A Robin wall in a linear-plus-cubic potential

(a) A particle on x > 0, with ψ′(0) = −2ψ(0), has H = −d²/dx² + V with V = x³/4 + x/4 (ħ²/2m = 1). Enclose its lowest energy E₀.
(b) As in (a), with V = x³/4 + x.
(c) As in (a), with V = x³/4 + 9x.

Bounds are rounded outwards (lower ones down, upper ones up). Gaps and percentages come from the rounded numbers as printed.

(a) The energy is ∫(ψ′² + Vψ²) − 2ψ(0)². Completing the square with any W gives ∫((ψ′ + Wψ)² + Uψ²), with U = V + W′ − W², plus a boundary term. The boundary term is (W(0) − 2)ψ(0)², so W(0) = 2 gives E₀ ≥ inf U.

For W = 2, U = x³/4 + x/4 − 4, and
  U + 4 = x³/4 + x/4 ≥ 0
so E₀ ≥ −4.

With W = 2 + ax, inf U is largest near a = 0.0733. For W = 2 + x/15, U = x³/4 + x/4 + 1/15 − (x²/225 + 4x/15 + 4), and
  U + 492/125 = x³/4 − x²/225 − x/60 + 1/375 = (x − 1/5)²(x/4 + 1/15) + 13x²/450 ≥ 0
so E₀ ≥ −492/125 = −3.936.

Upper bound. In this form of the energy a trial state needs no condition at 0. Take ψ = (1 + x/2)φ with φ = e^(−5x/2), so that ψ′/φ = −5x/4 − 2. Averaging over the normalized φ², ⟨xⁿ⁺¹⟩/⟨xⁿ⟩ = (n + 1)/5, so ⟨x⟩ = 1/5, ⟨x²⟩ = 2/25, ⟨x³⟩ = 6/125, ⟨x⁴⟩ = 24/625 and ⟨x⁵⟩ = 24/625. Then
  norm = ⟨x²/4 + x + 1⟩ = 1/50 + 1/5 + 1 = 61/50
  kinetic = ⟨25x²/16 + 5x + 4⟩ = 1/8 + 1 + 4 = 41/8
  potential = ⟨x⁵/16 + x⁴/4 + 5x³/16 + x²/4 + x/4⟩ = 3/1250 + 6/625 + 3/200 + 1/50 + 1/20 = 97/1000
Also ψ(0)²/∫φ² = 5, so E₀ ≤ (41/8 + 97/1000 − 10)/(61/50) = −2389/610 < −3.91639.

So −3.93600 ≤ E₀ ≤ −3.91639, a gap of 24% of the height above the sum of min V and the bare contact level (0.0828). Numerically (uncertified) E₀ ≈ −3.917236. On the same scale the lower bounds −4.00000 and −3.93600 miss it by 100% and 23%, and the upper by 1.0%.

(b) The boundary term is (W(0) − 2)ψ(0)², so W(0) = 2 gives E₀ ≥ inf U.

For W = 2, U = x³/4 + x − 4, and
  U + 4 = x³/4 + x ≥ 0
so E₀ ≥ −4.

With W = 2 + ax, inf U is largest near a = 0.253. For W = 2 + x/4, U = x³/4 + x + 1/4 − (x²/16 + x + 4), and
  U + 6481/1728 = x³/4 − x²/16 + 1/1728 = (x − 1/6)²(x/4 + 1/48) ≥ 0
so E₀ ≥ −6481/1728 > −3.75058.

Upper bound. Take ψ = (1 + 2x/3)φ with φ = e^(−8x/3), so that ψ′/φ = −16x/9 − 2. Averaging over the normalized φ², ⟨xⁿ⁺¹⟩/⟨xⁿ⟩ = 3(n + 1)/16, so ⟨x⟩ = 3/16, ⟨x²⟩ = 9/128, ⟨x³⟩ = 81/2048, ⟨x⁴⟩ = 243/8192 and ⟨x⁵⟩ = 3645/131072. Then
  norm = ⟨4x²/9 + 4x/3 + 1⟩ = 1/32 + 1/4 + 1 = 41/32
  kinetic = ⟨256x²/81 + 64x/9 + 4⟩ = 2/9 + 4/3 + 4 = 50/9
  potential = ⟨x⁵/9 + x⁴/3 + 25x³/36 + 4x²/3 + x⟩ = 405/131072 + 81/8192 + 225/8192 + 3/32 + 3/16 = 42165/131072
Also ψ(0)²/∫φ² = 16/3, so E₀ ≤ (50/9 + 42165/131072 − 32/3)/(41/32) < −3.73808.

So −3.75058 ≤ E₀ ≤ −3.73808, a gap of 4.8% of the height above the sum of min V and the bare contact level (0.261). Numerically (uncertified) E₀ ≈ −3.738842. On the same scale the lower bounds −4.00000 and −3.75058 miss it by 100% and 4.5%, and the upper by 0.29%.

(c) The boundary term is (W(0) − 2)ψ(0)², so W(0) = 2 gives E₀ ≥ inf U.

For W = 2, U = x³/4 + 9x − 4, and
  U + 4 = x³/4 + 9x ≥ 0
so E₀ ≥ −4.

With W = 2 + ax, inf U is largest near a = 1.37. For W = 2 + 4x/3, U = x³/4 + 9x + 4/3 − (16x²/9 + 16x/3 + 4), and
  U + 8/3 = x³/4 − 16x²/9 + 11x/3 = (1/4)x(x − 32/9)² + 41x/81 ≥ 0
so E₀ ≥ −8/3 > −2.667.

With W = 2 + ax/(x + 2), inf U is largest near a = 3.88. For W = 2 + 23x/(6(x + 2)), U = x³/4 + 9x + 23/(3(x + 2)²) − (35x + 24)²/(36(x + 2)²), and
  (x + 2)²(U + 32/15) = x⁵/4 + x⁴ + 10x³ + 739x²/180 − 32x/15 + 1/5 = (1/4)x³(x + 2)² + (x − 1/6)²(9x + 27/4) + (16/45)(x − 3/16)² ≥ 0
so E₀ ≥ −32/15 > −2.134.

Upper bound. Take ψ = (1 + 7x/4)φ with φ = e^(−15x/4), so that ψ′/φ = −105x/16 − 2. Averaging over the normalized φ², ⟨xⁿ⁺¹⟩/⟨xⁿ⟩ = 2(n + 1)/15, so ⟨x⟩ = 2/15, ⟨x²⟩ = 8/225, ⟨x³⟩ = 16/1125, ⟨x⁴⟩ = 128/16875 and ⟨x⁵⟩ = 256/50625. Then
  norm = ⟨49x²/16 + 7x/2 + 1⟩ = 49/450 + 7/15 + 1 = 709/450
  kinetic = ⟨11025x²/256 + 105x/4 + 4⟩ = 49/32 + 7/2 + 4 = 289/32
  potential = ⟨49x⁵/64 + 7x⁴/8 + 445x³/16 + 63x²/2 + 9x⟩ = 196/50625 + 112/16875 + 89/225 + 28/25 + 6/5 = 138007/50625
Also ψ(0)²/∫φ² = 15/2, so E₀ ≤ (289/32 + 138007/50625 − 15)/(709/450) < −2.058.

So −2.134 ≤ E₀ ≤ −2.058, a gap of 3.9% of the height above the sum of min V and the bare contact level (1.94). Numerically (uncertified) E₀ ≈ −2.0650. On the same scale the lower bounds −4.000, −2.667 and −2.134 miss it by 100%, 31% and 3.6%, and the upper by 0.36%.